Density-matrix bounds for the diazomethane radical cation (H₂CNN⁺) as C–N1–N2 bends, (5e, 5o)

The model geometry is planar C2v, with these bond lengths in Å: C–N1 1.33; N1–N2 1.12; each C–H 1.09. Angles: C–N1–N2 180°, H1–C–N1 117°. From there the angle C–N1–N2 is set to θ = 90°, 105°, 120°, 135°, 150°, 165° and 180°, the two arms turning rigidly in the molecular plane, so that the dihedral H1–C–N1–N2 is 0°. At each point H is the Coulomb Hamiltonian of 5 electrons in the 5 natural orbitals of a ²A″ CASSCF/def2-SVP solution, with 8 inner orbitals (8 a′) kept full. This finite model is defined by its integrals in double precision, and its lower bounds say nothing about the continuum.

Orbitals at 165° (Cs labels; main atomic weights):
1 (a″): π(N1–N2); N1 2p 58%, N2 2p 35%
2 (a′): in-plane π(N1–N2); N1 2p 54%, N2 2p 42%
3 (a″): nonbonding π; C 2p 76%, N2 2p 22%
4 (a′): in-plane π*(N1–N2); N2 2p 56%, N1 2p 40%
5 (a″): π*(C–N1, N1–N2); N2 2p 41%, N1 2p 40%

E(θ) is H's lowest doublet eigenvalue, in millihartree (mEh) from −147.437 hartree. The correlation energy will mean its depth below Φ, the high-spin determinant of these orbitals with most weight in that state. How do the lower bounds hold up along this path, and what do they prove about its shape?

Energy bounds are rounded outwards (lower ones down, upper ones up). The gaps and percentages that follow come from the printed numbers.

⟨H⟩ is linear in the one- and two-electron density matrices (the moments), so its minimum under conditions that every state obeys is a lower bound, here certified in interval arithmetic. The minimizing moments are called the optimum. With annihilators a, occupations n = a†a and their total N, ⟨B†B⟩ ≥ 0 for any linear combination B of monomials aa (D), a†a† (Q) or a†a (G). For aaa (T1) or a†aa (T2), the three-electron terms cancel in ⟨B†B + BB†⟩ ≥ 0. With S_z = S = 1/2, the sum rules are ⟨X(N↑ − 3)⟩ = ⟨X(N↓ − 2)⟩ = ⟨XS₊⟩ = 0 for X = 1 or a†a.

Full CI gives the trial state Ψ (²A″), which is numerically exact, so the gaps below are the lower bounds' own slack.
θ | natural occupations | weight of Φ | correlation energy | E ≤
90° | 1.95 1.93 1.00 0.07 0.05 | 0.93 | 88.3 | 43.945
105° | 1.93 1.92 1.00 0.08 0.07 | 0.92 | 103 | −8.791
120° | 1.93 1.91 1.00 0.09 0.07 | 0.91 | 109 | −50.075
135° | 1.93 1.91 1.00 0.09 0.07 | 0.91 | 109 | −78.256
150° | 1.93 1.92 1.00 0.08 0.07 | 0.92 | 107 | −95.383
165° | 1.93 1.93 1.00 0.07 0.07 | 0.92 | 104 | −104.064
180° | 1.93 1.93 1.00 0.07 0.07 | 0.92 | 103 | −106.605

Lower bounds, with each gap as a share of the correlation energy:
θ | DQ | DQG | DQG+T1 | DQG+T1+T2
90° | −185 (259%) | 39.49 (5.0%) | 42.141 (2.0%) | 43.375 (0.65%)
105° | −277 (260%) | −14.32 (5.4%) | −11.12 (2.3%) | −9.595 (0.78%)
120° | −327 (254%) | −55.50 (5.0%) | −52.54 (2.3%) | −50.953 (0.81%)
135° | −354 (253%) | −83.24 (4.6%) | −80.73 (2.3%) | −79.159 (0.83%)
150° | −368 (255%) | −99.95 (4.3%) | −97.83 (2.3%) | −96.290 (0.85%)
165° | −374 (260%) | −108.34 (4.1%) | −106.49 (2.3%) | −104.966 (0.87%)
180° | −375 (261%) | −110.79 (4.1%) | −109.03 (2.4%) | −107.504 (0.87%)
mean seconds | 0.05 | 0.08 | 0.2 | 0.7

Next is the DQG optimum, uncertified. An eigenvalue is the least value of a condition's mean square over B with coefficients of norm 1 (– if above −10⁻⁵).
θ | DQG gap | largest difference from Ψ's occupations | T1 eigenvalue | T2 eigenvalue | gap closed by T1
90° | 4.455 | 0.0088 | −0.0067 | −0.011 | 60%
105° | 5.529 | 0.012 | −0.0084 | −0.013 | 58%
120° | 5.425 | 0.012 | −0.0079 | −0.012 | 55%
135° | 4.984 | 0.010 | −0.0072 | −0.011 | 50%
150° | 4.567 | 0.0091 | −0.0064 | −0.0096 | 46%
165° | 4.276 | 0.0082 | −0.0057 | −0.0084 | 43%
180° | 4.185 | 0.0079 | −0.0054 | −0.0079 | 42%

At 90°, Ψ has the leading weights |22100⟩ 0.929, |11111⟩ 0.018, |21110⟩ 0.017 (digits are occupations of that point's natural orbitals, in order). The DQG optimum violates T1, for example on orbitals 1 [in-plane π(N1–N2)], 2 [π(N1–N2)], 4 [π*(C–N1, N1–N2)] and 5 [in-plane π*(N1–N2)]. Take B₁ = a₅↓a₅↑a₂↑ and B₂ = a₅↑a₄↑a₁↓ (braces are anticommutators).
rounded mean of | Ψ | DQG
{B₁†, B₁} = n₂↑n₅↑n₅↓ + (1−n₂↑)(1−n₅↑)(1−n₅↓) = 1 − n₂↑ − n₅↑ − n₅↓ + n₂↑n₅↑ + n₂↑n₅↓ + n₅↑n₅↓ | 0.0331 | 0.0379
{B₂†, B₂} = n₁↓n₄↑n₅↑ + (1−n₁↓)(1−n₄↑)(1−n₅↑) | 0.0056 | 0.0028
{B₁†, B₂} = −[n₅↑ + (1−n₅↑)]a†₂↑a†₅↓a₄↑a₁↓ = −a†₂↑a†₅↓a₄↑a₁↓ | 0.0121 | 0.0151
In the last column the cross term's size exceeds the Cauchy–Schwarz limit √(0.0379×0.0028) = 0.0103. For B = B₁ − 2B₂, ⟨B†B + BB†⟩ = 0.0379 + 4×0.0028 − 4×0.0151 = −0.0113, against 0.0071 in Ψ. Alone, this 2×2 block, the better of two tried, gives E ≥ 39.53, closing 0.9% of the gap.

At 105°, where the DQG gap is largest in mEh, Ψ has the leading weights |22100⟩ 0.915, |20120⟩ 0.023, |11111⟩ 0.020. The DQG optimum violates T1, for example on orbitals 1 [π(N1–N2)], 2 [in-plane π(N1–N2)], 4 [in-plane π*(N1–N2)] and 5 [π*(C–N1, N1–N2)]. Take B₁ = a₄↓a₄↑a₁↑ and B₂ = a₅↑a₄↑a₂↓.
rounded mean of | Ψ | DQG
{B₁†, B₁} = n₁↑n₄↑n₄↓ + (1−n₁↑)(1−n₄↑)(1−n₄↓) = 1 − n₁↑ − n₄↑ − n₄↓ + n₁↑n₄↑ + n₁↑n₄↓ + n₄↑n₄↓ | 0.043 | 0.049
{B₂†, B₂} = n₂↓n₄↑n₅↑ + (1−n₂↓)(1−n₄↑)(1−n₅↑) | 0.006 | 0.002
{B₁†, B₂} = [n₄↑ + (1−n₄↑)]a†₁↑a†₄↓a₅↑a₂↓ = a†₁↑a†₄↓a₅↑a₂↓ | 0.013 | 0.017
In the last column the cross term's size exceeds the Cauchy–Schwarz limit √(0.049×0.002) = 0.010. For B = B₁ − 3B₂, ⟨B†B + BB†⟩ = 0.049 + 9×0.002 − 6×0.017 = −0.035, against 0.019 in Ψ. Alone, this 2×2 block gives E ≥ −14.29, closing 0.5% of the gap.

That optimum also violates T2, for example on orbitals 1 [π(N1–N2)], 2 [in-plane π(N1–N2)], 4 [in-plane π*(N1–N2)] and 5 [π*(C–N1, N1–N2)]. Take B₁ = a†₁↑a₂↓a₂↑ and B₂ = a†₅↑a₄↓a₂↑.
rounded mean of | Ψ | DQG
{B₁†, B₁} = (1−n₁↑)n₂↑n₂↓ + n₁↑(1−n₂↑)(1−n₂↓) = n₁↑ − n₁↑n₂↑ − n₁↑n₂↓ + n₂↑n₂↓ | 0.0440 | 0.0485
{B₂†, B₂} = n₂↑n₄↓(1−n₅↑) + (1−n₂↑)(1−n₄↓)n₅↑ | 0.0071 | 0.0029
{B₁†, B₂} = [n₂↑ + (1−n₂↑)]a†₂↓a†₅↑a₄↓a₁↑ = a†₂↓a†₅↑a₄↓a₁↑ | 0.0132 | 0.0166
In the last column the cross term's size exceeds the Cauchy–Schwarz limit √(0.0485×0.0029) = 0.0119. For B = B₁ − 3B₂, ⟨B†B + BB†⟩ = 0.0485 + 9×0.0029 − 6×0.0166 = −0.0250, against 0.0287 in Ψ. Alone, this 2×2 block gives E ≥ −14.30, closing 0.4% of the gap.

At 165°, Ψ has the leading weights |22100⟩ 0.920, |20120⟩ 0.022, |11111⟩ 0.018. The DQG optimum violates T1, for example on orbitals 1 [π(N1–N2)], 3 [nonbonding π] and 5 [π*(C–N1, N1–N2)]. Take B₁ = a₃↑a₁↓a₁↑ and B₂ = a₅↑a₃↓a₁↑.
rounded mean of | Ψ | DQG
{B₁†, B₁} = n₁↑n₁↓n₃↑ + (1−n₁↑)(1−n₁↓)(1−n₃↑) = 1 − n₁↑ − n₁↓ − n₃↑ + n₁↑n₁↓ + n₁↑n₃↑ + n₁↓n₃↑ | 0.9421 | 0.9414
{B₂†, B₂} = n₁↑n₃↓n₅↑ + (1−n₁↑)(1−n₃↓)(1−n₅↑) | 0.0129 | 0.0125
{B₁†, B₂} = [n₁↑ + (1−n₁↑)]a†₁↓a†₃↑a₅↑a₃↓ = a†₁↓a†₃↑a₅↑a₃↓ | −0.1051 | −0.1145
In the last column the cross term's size exceeds the Cauchy–Schwarz limit √(0.9414×0.0125) = 0.1085. For B = B₁ + 7B₂, ⟨B†B + BB†⟩ = 0.9414 + 49×0.0125 − 14×0.1145 = −0.0491, against 0.1028 in Ψ. Alone, this 2×2 block gives E ≥ −108.32, closing 0.5% of the gap.

That optimum also violates T2, for example on orbitals 1 [π(N1–N2)], 2 [in-plane π(N1–N2)], 4 [in-plane π*(N1–N2)] and 5 [π*(C–N1, N1–N2)]. Take B₁ = a†₁↓a₂↓a₂↑ and B₂ = a†₅↑a₄↑a₂↑.
rounded mean of | Ψ | DQG
{B₁†, B₁} = (1−n₁↓)n₂↑n₂↓ + n₁↓(1−n₂↑)(1−n₂↓) = n₁↓ − n₁↓n₂↑ − n₁↓n₂↓ + n₂↑n₂↓ | 0.0506 | 0.0513
{B₂†, B₂} = n₂↑n₄↑(1−n₅↑) + (1−n₂↑)(1−n₄↑)n₅↑ | 0.0030 | 0.0014
{B₁†, B₂} = [n₂↑ + (1−n₂↑)]a†₂↓a†₅↑a₄↑a₁↓ = a†₂↓a†₅↑a₄↑a₁↓ | −0.0102 | −0.0115
In the last column the cross term's size exceeds the Cauchy–Schwarz limit √(0.0513×0.0014) = 0.0085. For B = B₁ + 4B₂, ⟨B†B + BB†⟩ = 0.0513 + 16×0.0014 − 8×0.0115 = −0.0183, against 0.0170 in Ψ. Alone, this 2×2 block gains next to nothing.

One point's lower bound and another's upper bound enclose E(90°) − E(180°), which the trial energies put at 150.55.
conditions | at least | at most | width over that
DQG | 39.49 − (−106.605) = 146.095 | 43.945 − (−110.79) = 154.735 | 5.7%
DQG+T1 | 42.141 − (−106.605) = 148.746 | 43.945 − (−109.03) = 152.975 | 2.8%
DQG+T1+T2 | 43.375 − (−106.605) = 149.98 | 43.945 − (−107.504) = 151.449 | 0.98%
DQG+T1 proves that 180° is the lowest of these points in this orbital space, whereas DQG cannot rule out 165°.